CH₃ torsion in methyldisulfane: the A–E splitting

The CH₃ group of methyldisulfane (SMILES CSS), with the dihedral C–S–S–H near 90°, turns about its C–S bond. In cm⁻¹, on 2π-periodic functions,

H = −5.5 d²/dφ² + V, V = 639(1 − cos 3φ)/2 + 2(1 − cos 6φ)/2.

V was fitted to MP2/def2-TZVPP energies along a relaxed scan, and F = 5.5 comes from the reduced moment of inertia; the rounded numbers define H.

H mixes the waves exp(imφ) only within a class of m modulo 3. Let E_A and E_E be the lowest levels for m ≡ 0 and m ≡ 1, and bound δ = E_E − E_A. All claims are about this model, not about experiment.

Bounds, including derived ones, are rounded outwards (lower ones down, upper ones up). Widths, ratios and the difference of two Ritz values come from the printed numbers.

With c = cos 3φ, V = 321.5 − 319.5c − 2c² ≥ 0. The positive function exp(bc) has local energy Hψ/ψ = V + 49.5(bc − b²(1 − c²)). At b = 1.68 that is 181.7912 − 236.34c + 137.7088c², least at c = 0.858, so by Barta's inequality both levels are at least 80.38.

In plane waves the diagonal is 5.5m² + 320.5, and m is coupled to m ± 3 by −159.75 and to m ± 6 by −0.5. For E_E keep the 5 waves m = −5, −2, 1, 4, 7, whose diagonal entries are 458, 342.5, 326, 408.5, 590. The lowest eigenvector of this block is about (0.251, 0.576, 0.658, 0.395, 0.127), and gives E_E ≤ 90.07.

Since V ≥ 0 and E_E ≤ 90.1, on the omitted waves H − E_E is at least the diagonal matrix 5.5m² − 90.1, which is 261.9 at m = −8, 459.9 at m = 10, 575.4 at m = −11 and 839.4 at m = 13, and larger beyond. Eliminating them (a Schur complement) therefore takes at most Σₘ H_am H_mb/(5.5m² − 90.1) from the block, as a matrix in a and b. The corners lose 159.75²/261.9 + 0.5²/575.4 = 97.442 at m = −5 and 159.75²/459.9 + 0.5²/839.4 = 55.491 at m = 7; the off-diagonal entries beside them lose 0.305 and 0.174, and the diagonal loses 0.000955 at m = −2 and 0.000544 at m = 4. With 80.73 subtracted from its diagonal, the lowered block has the positive pivots 279.8, 170.2, 94.81, 57.01, 0.39. So E_E ≥ 80.73.

Keeping more waves of least |m| in each class gives:

waves | E_A | E_E | δ | width/final δ | time
1 | ≤ 320.5 | ≤ 326.0 | no bound | – | 1 ms
3 | [−79, 118] | [−1260, 122] | [−1378, 201] | 1900000 | 8 ms
5 | [83.31, 89.05] | [80.73, 90.07] | [−9, 7] | 19000 | 20 ms
7 | [86.10, 86.28] | [86.04, 86.37] | [−0.24, 0.27] | 600 | 40 ms
9 | [86.1573, 86.1602] | [86.1573, 86.1636] | [−0.0029, 0.0063] | 11 | 50 ms
11 | [86.157973, 86.157998] | [86.158817, 86.158883] | [0.000819, 0.000910] | 0.11 | 60 ms
13 | [86.15797692, 86.15797705] | [86.15882893, 86.15882932] | [0.00085188, 0.00085240] | 0.00061 | 100 ms
15 | [86.1579769408, 86.1579769413] | [86.1588289811, 86.1588289825] | [0.0008520398, 0.0008520417] | 2.2×10⁻⁶ | 100 ms

With 1 wave the omitted floor, 49.5 at |m| = 3, is not above the rounded upper bound 320.5, so E_A has no Schur bound. Barta's bound misses E_A by 5.8, or 6800 times δ, and the Schur bound overtakes it with 5 waves. The two levels' brackets separate with 11 waves. The difference of two Ritz values is no bound: with 9 waves it is 0.0034. For methyldisulfane the splitting is 25.543 to 25.544 MHz, 0.000155 of the free rotor's value 5.5 cm⁻¹.

Changing one thing at a time:

change | waves | E_A | δ | lower end/0.0008520398
CD₃ (F = 2.9) | 19 | [63.241, 63.242] | [3.240×10⁻⁶, 3.241×10⁻⁶] | 0.00380
CT₃ (F = 2.03) | 21 | [53.153, 53.154] | [6.221×10⁻⁸, 6.222×10⁻⁸] | 7.30×10⁻⁵
cos 6φ term dropped | 15 | [85.709, 85.710] | [0.000866635, 0.000866637] | 1.02
coefficient 639 lowered to 540 | 13 | [78.996, 78.997] | [0.002379, 0.002380] | 2.79
coefficient 639 raised to 730 | 15 | [92.265, 92.266] | [0.0003518, 0.0003519] | 0.413

Without the term in cos 6φ H is Mathieu's operator with q = 639/49.5 ≈ 12.9091. The deep-well formula 297·√(2/π)·q^(3/4)·exp(−4√q) gives 0.0009254, which is 1.07 times the certified 0.000866635.

Gaps and ratios use the printed bounds unless stated. Intermediate decimals and uncertified values are each rounded from full precision. The final splitting is the row with 15 waves.